At which order in the interaction does each density-matrix bound fail? HSiAs, (4e, 4o)

The model geometry is linear, with these bond lengths in Å: Si–As 2.05; Si–H 1.49. H is the Coulomb Hamiltonian of 4 electrons in the 4 active orbitals of a ¹A₁ CASSCF/cc-pVDZ solution, with 22 inner orbitals (13 a₁, 1 a₂, 4 b₁, 4 b₂) kept full. The orbitals listed are the canonical Hartree–Fock orbitals of this H. This finite model is defined by its integrals in double precision, and its lower bounds say nothing about the continuum.

Orbitals (C2v labels; main atomic weights):
1 (b₁), 2 (b₂): π(Si–As); As 4p 57%, Si 3p 42%
3 (b₁), 4 (b₂): π*(Si–As); Si 3p 57%, As 4p 42%

The determinant Φ with occupations |2200⟩ lies at −2523.6155 hartree. E is H's lowest singlet eigenvalue, in millihartree (mEh) from there, and −E will be called the correlation energy. Now let F be Φ's Fock operator and H(λ) = F + λ(H − F), with integrals again in double precision. E(λ) is its lowest singlet eigenvalue minus ⟨Φ|H(λ)|Φ⟩. How do the lower bounds on E(λ)/λ² depend on λ?

Energy bounds are rounded outwards (lower ones down, upper ones up). The gaps and percentages that follow come from the printed numbers.

⟨H⟩ is linear in the one- and two-electron density matrices (the moments), so its minimum under conditions that every state obeys is a lower bound, here certified in interval arithmetic. The minimizing moments are called the optimum. With annihilators a, occupations n = a†a and their total N, ⟨B†B⟩ ≥ 0 for any linear combination B of monomials aa (D), a†a† (Q) or a†a (G). For aaa (T1) or a†aa (T2), the three-electron terms cancel in ⟨B†B + BB†⟩ ≥ 0. The moments are spin-invariant, and obey the sum rules ⟨X(N − 4)⟩ = ⟨XS_z⟩ = 0 for X = 1 or a†a.

The orbital energies are −308, −308, 83, 83 mEh. As λ → 0, E/λ² tends to the MP2 energy. In it, moving electrons i,j → a,b gives −c(x² + y² − xy)/Δ, with the repulsion integrals x = (i,a|j,b) and y = (i,b|j,a), the rise Δ in orbital energies, and c = 1, 2 or 4 orderings of the indices. The largest terms are:
1,2 → 3,4: (1,3|2,4) = 65 and (1,4|2,3) = 10, so −4×(65² + 10² − 65×10)/782 = −18.8
1,1 → 3,3: (1,3|1,3) = 84, so −84²/782 = −9.0
2,2 → 4,4: (2,4|2,4) = 84, so −84²/782 = −9.0
From unrounded integrals, all terms add up to −37.43 (uncertified).

Bounds on E/λ², from above by the numerically exact full-CI state Ψ, with each gap as a share of that correlation energy. Pauli caps each spin orbital at one electron, and – was not solved.
λ | weight of Φ | upper | D+Pauli | DQ | DG | DQG | DQG+T1 | DQG+T1+T2
1/32 | 0.99995 | −37.7093 | −1030 (2631%) | −110.2 (192%) | −38.357 (1.7%) | −37.7115 (0.0058%) | −37.7104 (0.0029%) | –
1/16 | 0.99981 | −37.9930 | −567 (1392%) | −112.0 (195%) | −38.657 (1.7%) | −37.9997 (0.018%) | −37.9971 (0.011%) | –
1/8 | 0.9992 | −38.5740 | −337 (774%) | −115.7 (200%) | −39.277 (1.8%) | −38.5973 (0.060%) | −38.5905 (0.043%) | −38.5752 (0.0031%)
1/4 | 0.9966 | −39.7956 | −228.1 (473%) | −123.6 (211%) | −40.613 (2.1%) | −39.8876 (0.23%) | −39.8656 (0.18%) | −39.8050 (0.024%)
1/2 | 0.9846 | −42.5461 | −186.8 (339%) | −141.7 (233%) | −43.767 (2.9%) | −42.959 (0.97%) | −42.859 (0.74%) | −42.6245 (0.18%)
1 | 0.909 | −50.681 | −197.0 (289%) | −182.6 (260%) | −53.59 (5.7%) | −52.91 (4.4%) | −52.041 (2.7%) | −51.354 (1.3%)
2 | 0.114 | −111.238 | −240.4 (116%) | −240.4 (116%) | −112.896 (1.5%) | −112.858 (1.5%) | −111.685 (0.40%) | −111.534 (0.27%)
−1/2 | 0.9905 | −33.4409 | −217.2 (550%) | −86.0 (157%) | −34.110 (2.0%) | −33.654 (0.64%) | −33.6248 (0.55%) | −33.4510 (0.030%)
−1 | 0.969 | −30.1656 | −140.2 (365%) | −70.8 (135%) | −31.090 (3.1%) | −30.753 (1.9%) | −30.700 (1.8%) | −30.2104 (0.15%)
seconds at λ = 1 | – | – | 0.02 | 0.02 | 0.03 | 0.03 | 0.04 | 0.08

If a gap in E goes as λᵖ, then doubling λ multiplies the gap in E/λ² by 2ᵖ⁻².
conditions | λ | p
D+Pauli | 1/32 to 1/16 | 2 + log₂(529.007/992.2907) = 1.1
DQ | 1/32 to 1/16 | 2 + log₂(74.007/72.4907) = 2.0
DG | 1/32 to 1/16 | 2 + log₂(0.664/0.6477) = 2.0
DQG | 1/32 to 1/16 | 2 + log₂(0.0067/0.0022) = 3.6
DQG+T1 | 1/16 to 1/8 | 2 + log₂(0.0165/0.0041) = 4.0
DQG+T1+T2 | 1/4 to 1/2 | 2 + log₂(0.0784/0.0094) = 5.1
To judge by these couplings: D+Pauli fails already at first order; DQ and DG get the second-order (MP2) term wrong; DQG, DQG+T1 and DQG+T1+T2 have errors that fall much faster than λ².

An eigenvalue is the least value of a condition's mean square over B with coefficients of norm 1. These are uncertified, like the moments below (– if above −10⁻⁵).
λ | 1/8 | 1/4 | 1/2 | 1 | 2 | −1/2 | −1
G at the DQ optimum | −0.0097 | −0.042 | −0.19 | −0.66 | −1.0 | −0.078 | −0.18
T1 at the DQG optimum | −0.00001 | −0.00006 | −0.00023 | −0.0031 | −0.039 | −0.00012 | −0.00025
T2 at the DQG optimum | −0.00003 | −0.00011 | −0.00040 | −0.0057 | −0.071 | −0.00021 | −0.00067

At λ = 1/4, the DQ optimum violates G, for example on orbitals 1, 2 [π(Si–As)] and 3, 4 [π*(Si–As)]. Take B₁ = a†₄↑a₂↑, B₂ = a†₃↓a₁↓ and B₃ = a†₁↑a₃↑.
rounded mean of | Ψ | DQ
B₁†B₁ = n₂↑(1−n₄↑) = n₂↑ − n₂↑n₄↑ | 0.998 | 0.994
B₂†B₂ = n₁↓(1−n₃↓) = n₁↓ − n₁↓n₃↓ | 0.998 | 0.994
B₃†B₃ = (1−n₁↑)n₃↑ = n₃↑ − n₁↑n₃↑ | 0.002 | 0.006
B₁†B₂ = a†₂↑a₄↑a†₃↓a₁↓ = −a†₂↑a†₃↓a₄↑a₁↓ | 0.001 | 0.000
B₁†B₃ = a†₂↑a₄↑a†₁↑a₃↑ = a†₁↑a†₂↑a₄↑a₃↑ | −0.018 | −0.075
B₂†B₃ = a†₁↓a₃↓a†₁↑a₃↑ = a†₁↑a†₁↓a₃↓a₃↑ | −0.029 | −0.077
For B = B₁ + B₂ + 10B₃, the last column gives ⟨B†B⟩ = 0.994 + 0.994 + 100×0.006 + 2×0.000 − 20×0.075 − 20×0.077 = −0.452, against 1.258 in Ψ.

At λ = 1/4, the DQG optimum violates T1, for example on orbitals 1, 2 [π(Si–As)] and 3, 4 [π*(Si–As)]. Take B₁ = a₄↓a₂↑a₁↑ and B₂ = a₃↑a₁↓a₁↑ (braces are anticommutators).
rounded mean of | Ψ | DQG
{B₁†, B₁} = n₁↑n₂↑n₄↓ + (1−n₁↑)(1−n₂↑)(1−n₄↓) = 1 − n₁↑ − n₂↑ − n₄↓ + n₁↑n₂↑ + n₁↑n₄↓ + n₂↑n₄↓ | 0.000641 | 0.000634
{B₂†, B₂} = n₁↑n₁↓n₃↑ + (1−n₁↑)(1−n₁↓)(1−n₃↑) | 0.000026 | 0.000000
{B₁†, B₂} = [n₁↑ + (1−n₁↑)]a†₂↑a†₄↓a₃↑a₁↓ = a†₂↑a†₄↓a₃↑a₁↓ | 0.000129 | 0.000146
In the last column B₂ has a mean square of about zero, which by Cauchy–Schwarz leaves no room for such a cross term. For B = B₁ − 3B₂, ⟨B†B + BB†⟩ = 0.000634 + 9×0.000000 − 6×0.000146 = −0.000242, against 0.000101 in Ψ.

At λ = 2, the DQ optimum violates G, for example on orbitals 1, 2 [π(Si–As)] and 3, 4 [π*(Si–As)]. Take B₁ = a†₁↑a₂↑ and B₂ = a†₃↓a₄↓.
rounded mean of | Ψ | DQ
B₁†B₁ = (1−n₁↑)n₂↑ = n₂↑ − n₁↑n₂↑ | 0.313 | 0.006
B₂†B₂ = (1−n₃↓)n₄↓ = n₄↓ − n₃↓n₄↓ | 0.313 | 0.006
B₁†B₂ = a†₂↑a₁↑a†₃↓a₄↓ = a†₂↑a†₃↓a₄↓a₁↑ | −0.278 | −0.753
In the last column the cross term's size exceeds the Cauchy–Schwarz limit √(0.006×0.006) = 0.006. For B = B₁ + B₂, ⟨B†B⟩ = 0.006 + 0.006 − 2×0.753 = −1.494, against 0.070 in Ψ.

At λ = 2, the DQG optimum violates T1, for example on orbitals 2 [π(Si–As)] and 3, 4 [π*(Si–As)]. Take B₁ = a₃↑a₂↓a₂↑ and B₂ = a₄↓a₄↑a₃↑.
rounded mean of | Ψ | DQG
{B₁†, B₁} = n₂↑n₂↓n₃↑ + (1−n₂↑)(1−n₂↓)(1−n₃↑) = 1 − n₂↑ − n₂↓ − n₃↑ + n₂↑n₂↓ + n₂↑n₃↑ + n₂↓n₃↑ | 0.379 | 0.485
{B₂†, B₂} = n₃↑n₄↑n₄↓ + (1−n₃↑)(1−n₄↑)(1−n₄↓) | 0.299 | 0.174
{B₁†, B₂} = [n₃↑ + (1−n₃↑)]a†₂↑a†₂↓a₄↓a₄↑ = a†₂↑a†₂↓a₄↓a₄↑ | −0.334 | −0.328
In the last column the cross term's size exceeds the Cauchy–Schwarz limit √(0.485×0.174) = 0.290. For B = B₁ + 2B₂, ⟨B†B + BB†⟩ = 0.485 + 4×0.174 − 4×0.328 = −0.131, against 0.239 in Ψ.

At λ = −1, the DG optimum violates Q, for example on orbitals 1, 2 [π(Si–As)] and 3, 4 [π*(Si–As)]. Take B₁ = a†₃↑a†₃↓, B₂ = a†₄↑a†₄↓, B₃ = a†₂↑a†₂↓ and B₄ = a†₁↑a†₁↓.
rounded mean of | Ψ | DG
B₁†B₁ = (1−n₃↑)(1−n₃↓) = 1 − n₃↑ − n₃↓ + n₃↑n₃↓ | 0.9759 | 0.9755
B₂†B₂ = (1−n₄↑)(1−n₄↓) = 1 − n₄↑ − n₄↓ + n₄↑n₄↓ | 0.9759 | 0.9755
B₃†B₃ = (1−n₂↑)(1−n₂↓) = 1 − n₂↑ − n₂↓ + n₂↑n₂↓ | 0.0068 | 0.0077
B₄†B₄ = (1−n₁↑)(1−n₁↓) = 1 − n₁↑ − n₁↓ + n₁↑n₁↓ | 0.0068 | 0.0077
B₁†B₂ = a₃↓a₃↑a†₄↑a†₄↓ = a†₄↑a†₄↓a₃↓a₃↑ | 0.0011 | 0.0032
B₁†B₃ = a₃↓a₃↑a†₂↑a†₂↓ = a†₂↑a†₂↓a₃↓a₃↑ | 0.0069 | 0.0179
B₁†B₄ = a₃↓a₃↑a†₁↑a†₁↓ = a†₁↑a†₁↓a₃↓a₃↑ | 0.0807 | 0.0879
B₂†B₃ = a₄↓a₄↑a†₂↑a†₂↓ = a†₂↑a†₂↓a₄↓a₄↑ | 0.0807 | 0.0879
B₂†B₄ = a₄↓a₄↑a†₁↑a†₁↓ = a†₁↑a†₁↓a₄↓a₄↑ | 0.0069 | 0.0179
B₃†B₄ = a₂↓a₂↑a†₁↑a†₁↓ = a†₁↑a†₁↓a₂↓a₂↑ | 0.0011 | 0.0013
For B = B₁ + B₂ − 8B₃ − 8B₄, the last column gives ⟨B†B⟩ = 0.9755 + 0.9755 + 64×0.0077 + 64×0.0077 + 2×0.0032 − 16×0.0179 − 16×0.0879 − 16×0.0879 − 16×0.0179 + 128×0.0013 = −0.2762, against 0.1620 in Ψ.

The DQ gap is 45 times the DG gap with repulsion (λ = 1), and 44 times it with attraction (λ = −1).